Temple's bound for an excited level of H₆⁵⁺ as a piece of the face-centred cubic lattice

Nuclei 1–6, each of charge 1, are fixed at (0,0,1), (1,0,0), (2,0,1), (2,1,0), (3,1,1) and (4,1,0), in units of 3/√2. An electron in ℝ³, at distances r₁, …, r₆ from them, has H = −½Δ − 1/r₁ − … − 1/r₆ in atomic units. We enclose the lowest level E that transforms like x under Ci, about the centroid, from a trial function's mean ⟨H⟩ and variance σ².

Bounds are rounded outwards (lower ones down, upper ones up), and gaps come from the printed numbers. Each basis's ⟨H⟩ and Eckart's numerator are rounded up, and ρ and Eckart's denominator down.

The point group Ci makes the sites within {1,6}, {2,5} and {3,4} equivalent. The distances, which the sums use unrounded, are
site | to 1 | to 2 | to 3 | to 4 | to 5 | to 6 | others' charge/distance, summed
1 | 0 | 3 | 4.24 | 5.20 | 6.71 | 9 | 1.02
2 | 3 | 0 | 3 | 3 | 5.20 | 6.71 | 1.34
3 | 4.24 | 3 | 0 | 3 | 3 | 5.20 | 1.43

All trial functions below have E's symmetry. If ρ is at most the next level of that symmetry, then ⟨(H−E)(H−ρ)⟩ ≥ 0, so E ≥ ⟨H⟩ − σ²/(ρ − ⟨H⟩) once ⟨H⟩ < ρ. Birman–Schwinger with N Sturmian shells on each of the 6 sites and a bounded tail certifies these floors under the first three such levels:
N | lowest | second | third | time
2 | −3.57 | −3.56 | −3.56 | 20 ms
4 | −2.17 | −2.09 | −2.04 | 30 ms
6 | −1.94 | −1.85 | −1.67 | 90 ms
8 | −1.89 | −1.80 | −1.57 | 0.4 s
10 | −1.870 | −1.782 | −1.532 | 1.6 s
So take ρ = −1.79.

Now give each site Gaussians with exponents 0.01×2.5ʲ, j = 0–32 for s, 0–16 for p, 0–7 for d and 2–5 for f, and keep their combinations of that symmetry; the interval integrals take 16 s. Temple uses the Ritz vector, and Lehmann's bound is Temple's maximized over the basis, which grows in j or in angular momentum, whichever gives the smaller σ². The split is the percentage of σ² within 0.12 of a site, from 0.12 to 1.2, and beyond 1.2 (uncertified).
basis | size | ⟨H⟩ | σ² ≤ | split | Temple | Lehmann | its gap/(−E)
s, j≤4 | 15 | −1.769 | 0.354 | 36/51/13 | none | none | –
s, j≤7 | 24 | −1.817 | 0.247 | 76/15/9 | −10.97 | −10.33 | 458%
s, j≤11 | 36 | −1.819 | 0.0768 | 55/15/30 | −4.47 | −4.37 | 137%
s, j≤16 | 51 | −1.819 | 0.0389 | 12/29/59 | −3.17 | −3.12 | 70%
sp, j≤16 | 204 | −1.855 | 0.00770 | 52/14/34 | −1.98 | −1.97 | 6.2%
spd, j≤16 | 324 | −1.8572 | 0.00411 | 96/1/3 | −1.919 | −1.918 | 3.3%
spd, j≤21 | 339 | −1.85724 | 0.000588 | 69/7/24 | −1.8660 | −1.8657 | 0.46%
spd, j≤26 | 354 | −1.85724 | 0.000227 | 19/20/61 | −1.8607 | −1.8604 | 0.17%
spdf, j≤26 | 438 | −1.857287 | 6.29×10⁻⁵ | 66/13/21 | −1.85823 | −1.85814 | 0.046%
spdf, j≤32 | 456 | −1.857287 | 2.51×10⁻⁵ | 14/33/53 | −1.85767 | −1.85759 | 0.016%
In the last row Temple's bound is 2.51×10⁻⁵/0.0673 ≈ 0.00037 under ⟨H⟩, and beats the Sturmian floor −1.870.

Raising the top exponent from 23283 to 2.3×10⁶ divides σ² by 7.0 and lifts Temple's bound by 0.053, while the unrounded ⟨H⟩ moves by 6×10⁻⁹. A missing cusp costs variance in proportion to (charge × ψ)² at the site. The best ψ has |ψ| = 0.10 at {1,6}, |ψ| = 0.39 at {2,5} and |ψ| = 0.077 at {3,4}, which, counting every site, predicts shares of 6%, 90% and 4% (rounded to total 100%); within 0.12 of the sites, the row spd, j≤16 has 6%, 91% and 3% (rounded to total 100%).

Leaving out some of the 456 functions moves the two unrounded bounds as follows:
left out | ⟨H⟩ rises by | Lehmann falls by
j>11 | 6.0×10⁻⁶ | 0.52
exponents up to 0.025 | 6.6×10⁻⁸ | 4.2×10⁻⁶
p | 0.0018 | 0.096
d | 0.00087 | 0.031
f | 4.1×10⁻⁵ | 0.0022
those on {1,6} | 0.0042 | 0.085
those on {2,5} | 0.064 | 35
those on {3,4} | 0.0020 | 0.040

The second level's floor from N = 4, −2.09, is under E itself and can't serve as ρ. With ρ = −1.85 from N = 6, Temple's last gap would be 0.0034 in place of 0.00037. Lehmann's method with two levels under ρ = −1.54 gives E ≥ −1.85736. Its floor for the second level of this symmetry, with the second Ritz value, puts that level in [−1.769120, −1.769040], which is [0.08816, 0.08832] above E. By Eckart's inequality, at most (⟨H⟩ − E)/(ρ − E) ≤ 7.3×10⁻⁵/0.0673 ≤ 0.0011 of the last Ritz vector's squared norm lies outside the true state. Altogether −1.85736 ≤ E ≤ −1.857287.